Bounds on the charge gap of a C₁₃H₁₃ radical with one hexagon in the Hubbard model

The molecule is C₁₃H₁₃, with the SMILES [CH2]C(=C)C1=CC(=C)C=CC1=CC=C. Its 13 carbons, numbered in that order, have one π orbital each, and the 13 bonds are 1–2–3, 4–5–6–7, 8–9–10–11–12–13, 2–4, 4–10 and 6–8. The Hamiltonian is H = −t Σ hᵢⱼ + U Σ nᵢ↑nᵢ↓, where hᵢⱼ = Σσ (c†ᵢσ cⱼσ + h.c.) hops along a bond. Here t = 1 and U = 8, so energies are in units of t.

E(N) is the lowest energy of this finite lattice model with N π electrons and any spin. We bound Δ = E(14) + E(12) − 2E(13), the model's ionization energy less its electron affinity.

Bounds are rounded outwards (lower ones down, upper ones up). Differences and percentages come from the printed numbers.

The Hückel levels are ±2.3279, ±1.6990, ±1.6412, ±1.1173, ±0.8357, ±0.2333 and 0, so 13 free electrons leave an open shell, with one in the orbital at 0. Atom by atom, the frontier orbital is (0.71, 0, −0.71, 0, 0, 0, 0, 0, 0, 0, 0, 0, 0) at 0. The graph is bipartite, so particle–hole symmetry gives E(14) = E(12) + 8.

energy | N = 12 | N = 13 | N = 14 | second difference
free electrons | −15.7088 | −15.7088 | −15.7088 | 0.0000
least interaction energy | 0 | 0 | 8 | 8
best determinant found (upper bounds) | −4.238 | −3.184 | 3.762 | 5.892
matrix-product state (upper bounds) | −5.842 | −4.141 | 2.158 | 4.598

To prove Δ > 0, lower bounds on E(12) and E(14) must add up to more than 2×(−4.141) = −8.282. For each N we minimize ⟨H⟩ over moments for which ⟨A†B⟩ is a positive semidefinite matrix and ⟨A†(Σnᵢ − N)⟩ = 0, averaging over the symmetry (1↔3), and verify the dual solution in interval arithmetic. For N = 13 every multiplet has a member with total Sᶻ = ½, so that is fixed too. Rung 0 draws A and B from 1, cᵢσ, nᵢ, nᵢ↑nᵢ↓, cᵢ↑cᵢ↓ and the spins Sᵢ, and each later rung adds a family, all together with adjoints, spin-rotated images and i ↔ j.

rung | added | most moments | seconds | E(12) ≥ | E(13) ≥ | E(14) ≥ | Δ ≥ | Δ ≤
0 | – | 559 | 0.7 | −15.709 | −15.709 | −7.709 | −15.136 | 27.734
1 | nᵢ↓cᵢ↑ on the 13 atoms | 759 | 1.0 | −7.793 | −5.421 | 0.207 | 0.696 | 7.158
2 | Sᶻᵢcⱼ↑ + S⁻ᵢcⱼ↓ on the 13 bonds | 1526 | 5.1 | −6.886 | −4.708 | 1.114 | 2.510 | 5.732
3 | Sᶻᵢcₖ↑ + S⁻ᵢcₖ↓ on the 17 pairs i, k two bonds apart | 3269 | 39 | −6.586 | −4.383 | 1.414 | 3.110 | 5.082
4 | c†ᵢσ cⱼσ′ and cᵢσ cⱼσ′ on the 13 bonds | 4216 | 72 | −6.561 | −4.381 | 1.439 | 3.160 | 5.078

Rung 1 is the first to prove Δ > 0. By the last, 13 electrons are favoured over both 12 and 14 for every chemical potential between −4.141 + 6.561 = 2.420 and 1.439 + 4.141 = 5.580. Rung 2 shows that the determinants' 5.892 is too high. The last brackets on the three energies are 0.719, 0.240 and 0.719 wide, which makes that on Δ 1.918 wide, or 42% of the trial states' |Δ|.

Rung 2 gives these bounds when it is told less about the sector.

rung 2 with | E(12) ≥ | E(13) ≥ | E(14) ≥ | Δ ≥ | Δ ≤
no condition on Sᶻ | −6.886 | −4.751 | 1.114 | 2.510 | 5.818
only ⟨Σnᵢ⟩ = N | −6.886 | −4.751 | 1.114 | 2.510 | 5.818

These are some of the last rung's uncertified moments, with the symmetry-averaged trial states' in brackets.

moment | N = 12 | N = 13 | N = 14
⟨n₁⟩ | 0.960 (0.983) | 1.000 (1.000) | 1.040 (1.017)
⟨n₂⟩ | 0.916 (0.948) | 1.000 (1.000) | 1.084 (1.052)
⟨n₄⟩ | 0.868 (0.845) | 1.000 (1.000) | 1.132 (1.156)
⟨n₅⟩ | 0.903 (0.901) | 1.000 (1.000) | 1.097 (1.100)
⟨n₆⟩ | 0.894 (0.893) | 1.000 (1.000) | 1.107 (1.107)
⟨n₇⟩ | 0.955 (0.955) | 1.000 (1.000) | 1.045 (1.045)
⟨n₈⟩ | 0.919 (0.920) | 1.000 (1.000) | 1.081 (1.080)
Σ⟨nᵢ↑nᵢ↓⟩ | 0.380 (0.394) | 0.486 (0.464) | 1.380 (1.394)

For other values of U rung 2 gives:

U | E(12) | E(13) | E(14) | Δ ≥ | trial Δ | Δ ≤
1 | [−13.318, −13.079] | [−12.967, −12.847] | [−12.318, −12.096] | 0.058 | 0.519 | 0.759
2 | [−11.573, −11.142] | [−10.806, −10.519] | [−9.573, −9.142] | −0.108 | 0.754 | 1.328
4 | [−9.224, −8.437] | [−7.781, −7.243] | [−5.224, −4.437] | 0.038 | 1.612 | 2.688
16 | [−5.182, −4.144] | [−2.517, −2.157] | [10.818, 11.856] | 9.950 | 12.026 | 12.746